A Schur complement for the quantum dimer model on a graph of ten sites and 19 bonds

The bonds ⟨ij⟩ are 1–2, 1–3, 1–4, 2–4, 2–5, 3–4, 3–6, 4–5, 4–6, 4–7, 5–7, 5–8, 6–7, 6–9, 7–8, 7–9, 7–10, 8–10, 9–10. The states are the coverings of all sites by disjoint bonds. Each way of re-pairing two dimers has amplitude −t, and adds v to the energy of the covering that allows it. Enclose the lowest eigenvalue E₀ for
  (a) t = 3; v = −2
  (b) t = 1; v = −3
  (c) t = 2; v = −3

Bounds, including intermediate ones, are rounded outwards (lower ones down, upper ones up). Percentages come from the rounded numbers as printed.

(a) No off-diagonal element is positive, so by Perron–Frobenius some ground state is nonnegative and has every symmetry. Up to the site permutations (2 3)(5 6)(8 9) and (1 10)(2 8)(3 9)(4 7), the amplitudes (with their weights) are ψ₁ on [1–2 3–4 5–7 6–9 8–10] (4), ψ₂ on [1–2 3–4 5–8 6–7 9–10] (4), ψ₃ on [1–2 3–4 5–8 6–9 7–10] (4), ψ₄ on [1–2 3–6 4–7 5–8 9–10] (2). The weight w counts the configurations that share an amplitude. H is symmetric for the squared norm Σ wψ², and ⟨H⟩ = Σ wψ(Hψ)/Σ wψ². On the amplitudes, H acts as
  (Hψ)₁ = −4ψ₁ − 3ψ₂ − 3ψ₃
  (Hψ)₂ = −3ψ₁ − 6ψ₂ − 3ψ₃ − 3ψ₄
  (Hψ)₃ = −3ψ₁ − 3ψ₂ − 9ψ₃
  (Hψ)₄ = −6ψ₂ − 4ψ₄

Single out ψ₃, which has the lowest diagonal entry. Call its index a, and write Hₐₖ for the coefficient of ψₖ in (Hψ)ₐ. The block Q of the other amplitudes has no positive off-diagonal element. So for any positive vector u, it exceeds the diagonal matrix of the ratios dₖ = (Qu)ₖ/uₖ by a sum of squares. Eliminating those amplitudes then proves H ≥ E, if E is below every dₖ and Σₖ HₐₖHₖₐ/(dₖ − E) ≤ Hₐₐ − E. With u = (1, …, 1) the ratios are −7, −12, −10, and E = −14.31 passes:
  9/(−7 + 14.31) + 9/(−12 + 14.31) ≤ 5.1273 ≤ −9 + 14.31 = 5.31.

With u = (2, 3, 2) the ratios are −17/2, −10, −13, and E = −13.44 passes:
  9/(−17/2 + 13.44) + 9/(−10 + 13.44) ≤ 4.4382 ≤ −9 + 13.44 = 4.44.

For an upper bound, ψ = (4, 6, 7, 4) has Hψ = (−55, −81, −93, −52) and ⟨H⟩ = (−880 − 1944 − 2604 − 416)/(64 + 144 + 196 + 32) = −1461/109 ≤ −13.4036. Second-order perturbation theory, Hₐₐ − Σₖ HₐₖHₖₐ/(Hₖₖ − Hₐₐ), gives −9 − 9/5 − 3 = −13.8, provably too low.

Hence −13.44 ≤ E₀ ≤ −13.4036, a gap of 0.49% of the trial energy's depth below the best unsymmetrized configuration (at −6). Numerically (uncertified) E₀ ≈ −13.4073, so the lower bound has 90% of the slack.

(b) Now
  (Hψ)₁ = −6ψ₁ − ψ₂ − ψ₃
  (Hψ)₂ = −ψ₁ − 9ψ₂ − ψ₃ − ψ₄
  (Hψ)₃ = −ψ₁ − ψ₂ − 10ψ₃
  (Hψ)₄ = −2ψ₂ − 6ψ₄

Single out ψ₃. With u = (1, …, 1) the ratios are −7, −11, −8, and E = −11.73 passes:
  1/(−7 + 11.73) + 1/(−11 + 11.73) ≤ 1.5813 ≤ −10 + 11.73 = 1.73.

With u = (4, 9, 4) the ratios are −33/4, −89/9, −21/2, and E = −11.15 passes:
  1/(−33/4 + 11.15) + 1/(−89/9 + 11.15) ≤ 1.1378 ≤ −10 + 11.15 = 1.15.

For an upper bound, ψ = (3, 7, 9, 3) has Hψ = (−34, −78, −100, −32) and ⟨H⟩ = (−408 − 2184 − 3600 − 192)/(36 + 196 + 324 + 18) = −456/41 ≤ −11.1219. Second-order perturbation theory gives −10 − 1/4 − 1 = −11.25, provably too low.

Hence −11.15 ≤ E₀ ≤ −11.1219, a gap of 1.3% of the trial energy's depth below the best unsymmetrized configuration (at −9). Numerically E₀ ≈ −11.1238, so the lower bound has 93% of the slack.

(c) Now
  (Hψ)₁ = −6ψ₁ − 2ψ₂ − 2ψ₃
  (Hψ)₂ = −2ψ₁ − 9ψ₂ − 2ψ₃ − 2ψ₄
  (Hψ)₃ = −2ψ₁ − 2ψ₂ − 11ψ₃
  (Hψ)₄ = −4ψ₂ − 6ψ₄

Single out ψ₃. With u = (1, …, 1) the ratios are −8, −13, −10, and E = −14.52 passes:
  4/(−8 + 14.52) + 4/(−13 + 14.52) ≤ 3.2451 ≤ −11 + 14.52 = 3.52.

With u = (4, 7, 4) the ratios are −19/2, −79/7, −13, and E = −13.66 passes:
  4/(−19/2 + 13.66) + 4/(−79/7 + 13.66) ≤ 2.6463 ≤ −11 + 13.66 = 2.66.

For an upper bound, ψ = (5, 9, 11, 5) has Hψ = (−70, −123, −149, −66) and ⟨H⟩ = (−1400 − 4428 − 6556 − 660)/(100 + 324 + 484 + 50) = −6522/479 ≤ −13.6158. Second-order perturbation theory gives −11 − 4/5 − 2 = −13.8, provably too low.

Hence −13.66 ≤ E₀ ≤ −13.6158, a gap of 0.96% of the trial energy's depth below the best unsymmetrized configuration (at −9). Numerically E₀ ≈ −13.6193, so the lower bound has 92% of the slack.